Coupled CH₃ and CD₃ tops in 2,3-pentadiene

In 2,3-pentadiene (SMILES CC=C=CC), top 1 is a CH₃ on C and top 2 a CD₃ on C. Let φᵢ be top i's angle from the potential's minimum, right-handed about the bond that points out to it. With pᵢ = −i∂/∂φᵢ, yᵢ = 1 − cos 3φᵢ and sᵢ = sin 3φᵢ, the model on the torus is, in cm⁻¹,

H = 5.61p₁² + 3p₂² − 0.61p₁p₂ + 280y₁ + 280y₂.

The potential was fitted to MP2/def2-TZVP energies of relaxed structures (rms error 4 cm⁻¹), and the kinetic terms come from the moments of inertia; the rounded numbers define H. Each pᵢ is conserved modulo 3. Let E(σ₁,σ₂) be the lowest level with pᵢ ≡ σᵢ, and bound E(0,0), E(1,0), E(0,1), E(1,1) and E(1,−1) well enough to order them. All claims are about this model, not about experiment.

Bounds, including derived ones and the separated tops' levels, are rounded outwards (lower ones down, upper ones up), unless marked ≈. The percentage comes from the printed numbers.

First separate the tops, using −0.61p₁p₂ ≥ −0.305(p₁² + p₂²). Then H ≥ h₁ + h₂, with h₁ = 5.305p₁² + 280y₁ and h₂ = 2.695p₂² + 280y₂. Plane waves with a bounded tail give their two lowest levels from below: h₁ has 78.649 and 229.168 for σ = 0, and 78.65 and 229.101 for σ = ±1; h₂ has 56.713 and 166.826 for σ = 0, and 56.713 and 166.825 for σ = ±1. The sum of the two tops' lowest levels bounds a sector's lowest level. The smaller sum with one top excited, β, bounds its next level.

sector | separable bound | β
(0,0) | 135.362 | 245.475
(1,0) | 135.363 | 245.476
(0,1) | 135.362 | 245.474
(1,1) | 135.363 | 245.475
(1,−1) | 135.363 | 245.475

Against the upper bound E(0,0) ≤ 140.435135 found below, this is 5.07 too low (3.6% of E(0,0), in 300 ms), whereas the product state closest to the last Ritz vector below gives E(0,0) ≤ 140.527, 0.092 higher. Switching on one coupling at a time (uncertified), −0.61p₁p₂ moves the level by −0.092 and leaves a slack of 5.1.

In waves with pᵢ = σᵢ + 3kᵢ, the diagonal is the kinetic energy plus 560, and the elements for a step in (p₁, p₂) are −140 for ±(3, 0) and −140 for ±(0, 3). Keep |kᵢ| ≤ M. The Ritz vector's mean and variance, evaluated exactly, go into Temple's inequality with β. In the table it first beats the separable bound at M = 3, where it is 140.858 − 269.67/(245.475 − 140.858) ≈ 138.28 for E(0,0). Differences between sectors are taken before the levels' bounds are rounded.

M | E(0,0) | E(1,0) − E(0,0) | E(0,1) − E(0,0) | E(1,1) − E(1,−1) | time
1 | [−195, 201] | [−430, 399] | [−416, 398] | [−457, 464] | 9 ms
2 | [117, 148] | [−33, 31] | [−31, 31] | [−35, 36] | 20 ms
3 | [138.2, 140.9] | [−2.9, 2.7] | [−3.1, 2.8] | [−3.6, 3.6] | 30 ms
4 | [140.33, 140.45] | [−0.13, 0.13] | [−0.18, 0.13] | [−0.20, 0.20] | 50 ms
5 | [140.4324, 140.4354] | [−0.0010, 0.0052] | [−0.0053, 0.0033] | [−0.006, 0.006] | 70 ms
6 | [140.435095, 140.435138] | [0.002140, 0.002225] | [−8×10⁻⁵, 6×10⁻⁵] | [−10×10⁻⁵, 10×10⁻⁵] | 100 ms
7 | [140.435134, 140.435135] | [0.0021830, 0.0021838] | [1.31×10⁻⁵, 1.44×10⁻⁵] | [−10×10⁻⁷, 10×10⁻⁷] | 100 ms
8 | [140.435134, 140.435135] | [0.0021833, 0.0021834] | [1.4010×10⁻⁵, 1.4018×10⁻⁵] | [−7×10⁻⁹, 5×10⁻⁹] | 200 ms
9 | [140.435134, 140.435135] | [0.0021833, 0.0021834] | [1.4015×10⁻⁵, 1.4016×10⁻⁵] | [−9.33×10⁻¹⁰, −8.87×10⁻¹⁰] | 300 ms
10 | [140.435134, 140.435135] | [0.0021833, 0.0021834] | [1.4015×10⁻⁵, 1.4016×10⁻⁵] | [−9.0999×10⁻¹⁰, −9.0986×10⁻¹⁰] | 400 ms

The sign of E(1,0) − E(0,0) is fixed at M = 6, the sign of E(0,1) − E(0,0) is fixed at M = 7 and the sign of E(1,1) − E(1,−1) is fixed at M = 9. The last row's bounds also put E(1,0) − E(0,1) in [0.0021693, 0.0021694] and E(1,1) − E(1,0) in [1.4014×10⁻⁵, 1.4015×10⁻⁵], so the order in 2,3-pentadiene is E(0,0) < E(0,1) < E(1,0) < E(1,1) < E(1,−1). The splitting E(1,0) − E(0,0) is 65.453 to 65.457 MHz. For independent tops the splittings would add; here the mean of E(1,±1) departs from that by an amount in [−4.86×10⁻¹⁰, −4.85×10⁻¹⁰].

Gaps and ratios use the printed bounds unless stated. Intermediate decimals and uncertified values are each rounded from full precision. The conclusions use the row M = 10.